Ternary alloy on the bcc lattice: how to share the energy among clusters

The infinite bcc lattice consists of the integer points (x, y, z) with all three coordinates even or all odd, with metric R² = x² + y² + z². Each site holds an atom X, Y or Z. An X or Y has the energy −μ, and a pair of them has V, labelled by its symmetry class and species. Z has no energy.

class | R² | example | pairs per site
1 | 3 | (0,0,0) to (1,1,1) | 4
2 | 4 | (0,0,0) to (2,0,0) | 3

Bound the ground-state energy per site, E₀, for (V₁_XX, V₁_YY, V₁_XY, V₂_XX, V₂_YY, V₂_XY, μ_X, μ_Y) = (4, 2, 1, 1, 4, 2, 23, 12), (5, 3, 5, 2, 1, −1, 24, 26) and (3, 2, 2, −1, −2, −1, 6, 2).

With θ and P the fractions of sites and of ordered pairs that hold those species, the energy per site is E = 4V₁_XX P₁_XX + 4V₁_YY P₁_YY + 8V₁_XY P₁_XY + 3V₂_XX P₂_XX + 3V₂_YY P₂_YY + 6V₂_XY P₂_XY − μ_X θ_X − μ_Y θ_Y. If a cluster's energy ε averages to E over its symmetry images, then E₀ ≥ min ε. Equal shares divide each coefficient by the number of such terms in the cluster. Optimized shares, from a linear program, move weight between terms that are congruent under the lattice's symmetries. Consistent marginals also allow differences of congruent products that are not in H, which average to zero too. Every bound is checked exactly on all states. The clusters need not be nested, and a site's letter also stands for its value.

sites | cluster | terms in θ_X, θ_Y, P₁_XX, P₁_YY, P₁_XY, P₂_XX, P₂_YY, P₂_XY | states up to symmetry
4 | a (0,0,0), b (2,0,0), c (1,−1,1), d (1,1,1) | 4, 4, 4, 4, 8, 2, 2, 4 | 21
6 | a (1,1,−1), b (0,0,0), c (2,0,0), d (0,2,0), e (2,2,0), f (1,1,1) | 6, 6, 8, 8, 16, 5, 5, 10 | 126
7 | a (0,0,0), b (0,2,0), c (2,2,0), d (1,1,1), e (0,0,2), f (2,0,2), g (2,2,2) | 7, 7, 6, 6, 12, 6, 6, 12 | 276
9 | a (0,0,0), b (2,0,0), c (0,2,0), d (2,2,0), e (1,1,1), f (0,0,2), g (2,0,2), k (0,2,2), l (2,2,2) | 9, 9, 8, 8, 16, 12, 12, 24 | 801

The 4-site cluster can be checked by hand. The table below lists its states up to symmetry, with their sums of the terms in θ_X, θ_Y, P₁_XX, P₁_YY, P₁_XY, P₂_XX, P₂_YY, P₂_XY, and their energies.
For (4, 2, 1, 1, 4, 2, 23, 12), equal shares for (θ_X, θ_Y, P₁_XX, P₁_YY, P₁_XY, P₂_XX, P₂_YY, P₂_XY) are (−23/4, −3, 4, 2, 1, 3/2, 6, 3), which gives ε₁ ≥ −11.
For (5, 3, 5, 2, 1, −1, 24, 26), equal shares are (−6, −13/2, 5, 3, 5, 3, 3/2, −3/2), which gives ε₂ ≥ −14.
For (3, 2, 2, −1, −2, −1, 6, 2), equal shares are (−3/2, −1/2, 3, 2, 2, −3/2, −3, −3/2), which gives ε₃ ≥ −9/2.

abcd | sums of its terms | 4ε₁ | 2ε₂ | 2ε₃
ZZZZ | 0, 0, 0, 0, 0, 0, 0, 0 | 0 | 0 | 0
ZZZX | 1, 0, 0, 0, 0, 0, 0, 0 | −23 | −12 | −3
ZZZY | 0, 1, 0, 0, 0, 0, 0, 0 | −12 | −13 | −1
ZZXX | 2, 0, 0, 0, 0, 1, 0, 0 | −40 | −18 | −9
ZZXY | 1, 1, 0, 0, 0, 0, 0, 1 | −23 | −28 | −7
ZZYY | 0, 2, 0, 0, 0, 0, 1, 0 | 0 | −23 | −8
ZXZX | 2, 0, 1, 0, 0, 0, 0, 0 | −30 | −14 | 0
ZXZY | 1, 1, 0, 0, 1, 0, 0, 0 | −31 | −15 | 0
ZXXX | 3, 0, 2, 0, 0, 1, 0, 0 | −31 | −10 | 0
ZXXY | 2, 1, 1, 0, 1, 0, 0, 1 | −26 | −20 | 0
ZXYY | 1, 2, 0, 0, 2, 0, 1, 0 | −15 | −15 | −3
ZYZY | 0, 2, 0, 1, 0, 0, 0, 0 | −16 | −20 | 2
ZYXX | 2, 1, 0, 0, 2, 1, 0, 0 | −44 | −11 | −2
ZYXY | 1, 2, 0, 1, 1, 0, 0, 1 | −23 | −25 | 0
ZYYY | 0, 3, 0, 2, 0, 0, 1, 0 | 4 | −24 | −1
XXXX | 4, 0, 4, 0, 0, 2, 0, 0 | −16 | 4 | 6
XXXY | 3, 1, 2, 0, 2, 1, 0, 1 | −23 | −6 | 4
XXYY | 2, 2, 0, 0, 4, 1, 1, 0 | −24 | −1 | −1
XYXY | 2, 2, 1, 1, 2, 0, 0, 2 | −14 | −20 | 4
XYYY | 1, 3, 0, 2, 2, 0, 1, 1 | 1 | −19 | 1
YYYY | 0, 4, 0, 4, 0, 0, 2, 0 | 32 | −22 | 0

For (4, 2, 1, 1, 4, 2, 23, 12), take species Y where x + y + z ≡ 0 mod 4; species Z for 2; otherwise species X (4-site cell). Its moments (θ_X, θ_Y, P₁_XX, P₁_YY, P₁_XY, P₂_XX, P₂_YY, P₂_XY) are (1/2, 1/4, 0, 0, 1/4, 1/2, 0, 0), so E₀ ≤ −11. The table gives a lowest state of each cluster under equal shares, and its lower bounds. Gaps, in brackets, are relative to the ordering energy (a uniformly random configuration’s energy minus this one’s), −46/9 + 11 = 53/9. Consistent marginals gain nothing over optimized shares on these clusters. An entry “same” repeats the bound to its left.

sites | lowest state | equal | optimized
4 | ZYXX | −11 | same
6 | ZXXXXZ | −194/15 (33%) | −11
7 | XXXZXXX | −117/7 (97%) | −11
9 | XXXXZXXXX | −157/9 (109%) | −11

So E₀ = −11. On 6 sites equal shares pick ZXXXXZ, which, averaged over the cluster's symmetries, gives ⟨bˣ⟩ = 1 but ⟨aˣ⟩ = 0 (aˣ is 1 if a holds X, and otherwise 0), although these are congruent.

For (5, 3, 5, 2, 1, −1, 24, 26), take species Y where x + y + z ≡ 0 mod 4; species X for 2; otherwise species Z (4-site cell). Its moments are (1/4, 1/4, 0, 0, 0, 0, 0, 1/4), so E₀ ≤ −14. Gaps, in brackets, are relative to the ordering energy, −25/3 + 14 = 17/3. Consistent marginals gain nothing over optimized shares on these clusters.

sites | lowest state | equal | optimized
4 | ZZXY | −14 | same
6 | ZXYYXZ | −286/15 (89%) | −14
7 | XYXZYXY | −171/7 (184%) | −14
9 | XYYXZYXXY | −227/9 (198%) | −14

So E₀ = −14. On 6 sites equal shares pick ZXYYXZ, which gives ⟨aʸfˣ⟩ = 0 but ⟨bʸcˣ⟩ = 1/2.

For (3, 2, 2, −1, −2, −1, 6, 2), take species X where x ≡ 0 mod 2; otherwise species Z (2-site cell). Its moments are (1/2, 0, 0, 0, 0, 1/2, 0, 0), so E₀ ≤ −9/2. Gaps, in brackets, are relative to the ordering energy, −1/3 + 9/2 = 25/6. Consistent marginals gain nothing over optimized shares on these clusters.

sites | lowest state | equal | optimized
4 | ZZXX | −9/2 | same
6 | ZXXXXZ | −32/5 (46%) | −9/2
7 | XXXZXXX | −57/7 (87%) | −9/2
9 | XXXXZXXXX | −25/3 (92%) | −9/2

So E₀ = −9/2. On 6 sites equal shares pick ZXXXXZ, which gives ⟨aˣfˣ⟩ = 0 but ⟨bˣcˣ⟩ = 1.

The linear programs for the two largest clusters took 0.08 s on 7 sites and 0.2 s on 9 sites.